Two protons and three neutrons in the 0h11/2 shell with a delta force: bounds on the lowest T = 1/2 level

Two protons and three neutrons occupy one j = 11/2 orbit, a finite basis of 24 states. In MeV,
H = −2 n₀ − 0.51 n₁ − 0.49 n₂ − 0.21 n₃ − 0.26 n₄ − 0.16 n₅ − 0.16 n₆ − 0.15 n₇ − 0.11 n₈ − 0.18 n₉ − 0.06 n₁₀ − 0.33 n₁₁,
where n_J counts the pairs of angular momentum J = 0, …, 11 (isospin 1 for even J, 0 for odd). The pair energies are those of an attractive contact force whose spin-triplet strength is 0.5 times its singlet strength, scaled and rounded. Bound E, the lowest of the 449 levels with isospin T = 1/2 and any total spin I.

Bounds are rounded outwards (lower ones down, upper ones up), and the certificate's collected terms down. Gaps and percentages come from the printed numbers.

⟨H⟩ depends only on the mean n_J ≥ 0, so minimizing it under any conditions that every state obeys bounds E from below. There are 5·4/2 = 10 pairs, so E ≥ 10·(−2) = −20. Written as a sum over pairs, T² fixes Y = n₀ + n₂ + n₄ + n₆ + n₈ + n₁₀ at T(T + 1)/2 + 3·5·3/8 = 6. These sum rules give −14.04, at n₀ = 6 and n₁ = 4.

The square of the rank-k multipole operator (k = 1, …, 11) can't be negative. Recoupled into pairs, it is G_k = 5 + 2 Σ R_k(J) n_J ≥ 0, with R_k(J) = −12(−1)^J{11/2 11/2 J; 11/2 11/2 k} (a 6j symbol). The isovector one (k ≥ 1) is G′_k = 15 + 2 (Σ_(J even) − 3 Σ_(J odd)) R_k(J) n_J ≥ 0. The SO(5) quasi-spin Casimir gives n₀ = [(5 − v)(25 − v)/4 + t(t + 1) − 3/4]/12 at seniority v and reduced isospin t. State counting allows (v, t) = (1, 1/2), (3, 3/2), (3, 1/2) and (5, 1/2), with n₀ = 2, 7/6, 11/12 and 0, so n₀ ≤ 2.

Of these 23 inequalities the minimum violates nine. Each step imposes the violated one that raises the bound most. Only the closest runners-up are named, and bounds come from the unrounded minima.
1. Imposing n₀ ≤ 2 gives E ≥ −8.00, at n₀ = 2, n₁ = 4 and n₂ = 4. In its place, G₇ (which was −8.7) would give −10.38, G₅ (which was −12) would give −10.51 and G₃ (which was −14) would give −10.73.
2. G₃ = 5 − (6006 n₀ + 4998 n₁ + 3198 n₂ + 1006 n₃ − 1058 n₄ − 2450 n₅ − 2730 n₆ − 1722 n₇ + 294 n₈ + 2358 n₉ + 2574 n₁₀ − 2178 n₁₁)/3003 is −9.92 there. Imposing G₃ ≥ 0 gives E ≥ −7.23, at n₀ = 2, n₂ ≈ 3.75, n₄ ≈ 0.253 and n₁₁ = 4. In its place, G₁ (which was −14) would give −7.31, G′₁₁ (which was −14) would give −7.50 and G₅ (which was −3.6) would give −7.51.
3. G′₁ = 15 − (286 n₀ − 834 n₁ + 262 n₂ − 714 n₃ + 206 n₄ − 498 n₅ + 118 n₆ − 186 n₇ − 2 n₈ + 222 n₉ − 154 n₁₀ + 726 n₁₁)/143 is −16.5 there. Imposing G′₁ ≥ 0 gives E ≥ −6.93, at n₀ = 2, n₁ ≈ 1.43, n₂ ≈ 1.34, n₄ ≈ 2.66 and n₁₁ ≈ 2.57. In its place, G₁₁ (which was −3.6) would give −6.99.
4. G₁ = 5 − (286 n₀ + 278 n₁ + 262 n₂ + 238 n₃ + 206 n₄ + 166 n₅ + 118 n₆ + 62 n₇ − 2 n₈ − 74 n₉ − 154 n₁₀ − 242 n₁₁)/143 is −3.7 there. Imposing G₁ ≥ 0 gives E ≥ −6.66, at n₀ = 2, n₁ ≈ 1.17, n₂ ≈ 1.69, n₆ ≈ 1.52, n₁₀ ≈ 0.790 and n₁₁ ≈ 2.83.
5. G₅ = 5 − (14586 n₀ + 8466 n₁ − 102 n₂ − 5950 n₃ − 5695 n₄ − 307 n₅ + 4953 n₆ + 4269 n₇ − 2445 n₈ − 5625 n₉ + 4851 n₁₀ − 1089 n₁₁)/7293 is −1.47 there. Imposing G₅ ≥ 0 gives E ≥ −6.61, at n₀ = 2, n₁ ≈ 1.17, n₂ ≈ 1.57, n₆ ≈ 0.840, n₈ ≈ 1.55, n₁₀ ≈ 0.0434 and n₁₁ ≈ 2.83.
Now all 23 hold. For a certificate, subtract the conditions with rounded multipliers, collect terms, and give all 10 pairs the lowest coefficient:
H ≥ H − 1.331 (2 − n₀) − 0.1022 G₃ − 0.04384 G′₁ − 0.1034 G₁ − 0.02892 G₅ − 0.2492 (Y − 6)
≥ −2.9970 − 0.3615 n₀ − 0.3611 n₁ − 0.3610 n₂ − 0.2462 n₃ − 0.3557 n₄ − 0.2773 n₅ − 0.3610 n₆ − 0.2039 n₇ − 0.3610 n₈ − 0.1076 n₉ − 0.3610 n₁₀ − 0.3609 n₁₁
≥ −2.9970 − 10·0.3615 ≥ −6.62. The unrounded certificate, which isn't printed, proves the stronger −6.61.
Leaving out one group at a time, the linear program falls to −7.42 without the odd-rank G_k, to −7.27 without seniority and to −6.77 without the G′_k, and can spare the even-rank G_k.

Trial states in this sector bound E from above. The one of seniority 1, with n_J ≈ 2.00, 0.15, 0.31, 0.36, 0.55, 0.56, 0.80, 0.77, 1.05, 0.97, 1.29, 1.18, gives E ≤ −5.53. The best T = 1/2 vector in 783 determinants (30 ms), with n_J ≈ 1.95, 0.27, 0.46, 0.35, 0.62, 0.47, 0.80, 0.61, 0.98, 0.82, 1.19, 1.47, gives E ≤ −5.61. The best vector's excess of 1.01 MeV over −6.62 comes from the certificate's terms (multiplier times value in the unrounded state), led by 0.04384·7.03 for G′₁ (31%), 0.2539·0.822 for n₉ (21%), 0.1022·1.02 for G₃ (10%), 0.1034·1.00 for G₁ (10%) and 0.1576·0.614 for n₇ (10%).

For O of the form a†a†a† (T1) or a†a†a (T2), the three-body terms of O†O + OO† ≥ 0 cancel, which leaves 61 matrix conditions on the n_J, of size ≤ 12. Step 5 violates 19, above all T2 at rank 7/2 and isospin 1/2. That one implies −25 n₀ − 57 n₁ + 58 n₂ + n₃ + 39 n₄ + 35 n₅ + 4 n₆ + 51 n₇ + 10 n₈ + 79 n₉ + 4 n₁₀ − 14 n₁₁ ≥ 0, where step 5 has −46, and this cut alone gives −6.58. With all 61, a minimum (uncertified) has n_J ≈ 2.00, 0.69, 1.16, 0.37, 1.06, 0.34, 0.55, 0.01, 0.00, 0.19, 1.23, 2.40.
conditions | E ≥ | gap | time
sum rules | −14.04 | 235% | <1 ms
linear program | −6.61 | 28% | 3 ms
+ T1 | −6.61 | 28% | 40 ms
+ T2 | −6.32 | 20% | 0.1 s
Gaps to the upper bound are shares of the 3.59 MeV of binding below −2.02, the mean energy of all T = 1/2 states. So −6.32 ≤ E ≤ −5.61 MeV, with the lower bound from the T2 row, whose own certificate isn't printed.

With two protons, other numbers of neutrons and the least isospin that each allows, the two lower bounds and the upper one are:
neutrons | levels | linear program | + T1, T2 | E ≤
1 | 36 | −2.98 | −2.97 | −2.61
2 | 98 | −5.67 | −5.26 | −5.22
3 | 449 | −6.61 | −6.32 | −5.61
4 | 1,170 | −8.80 | −8.07 | −8.00
5 | 2,025 | −9.72 | −9.14 | −8.38
The second difference E(2) + E(4) − 2E(3) is therefore between −2.11 and −0.58 MeV. So E(3) lies above the mean of its neighbours.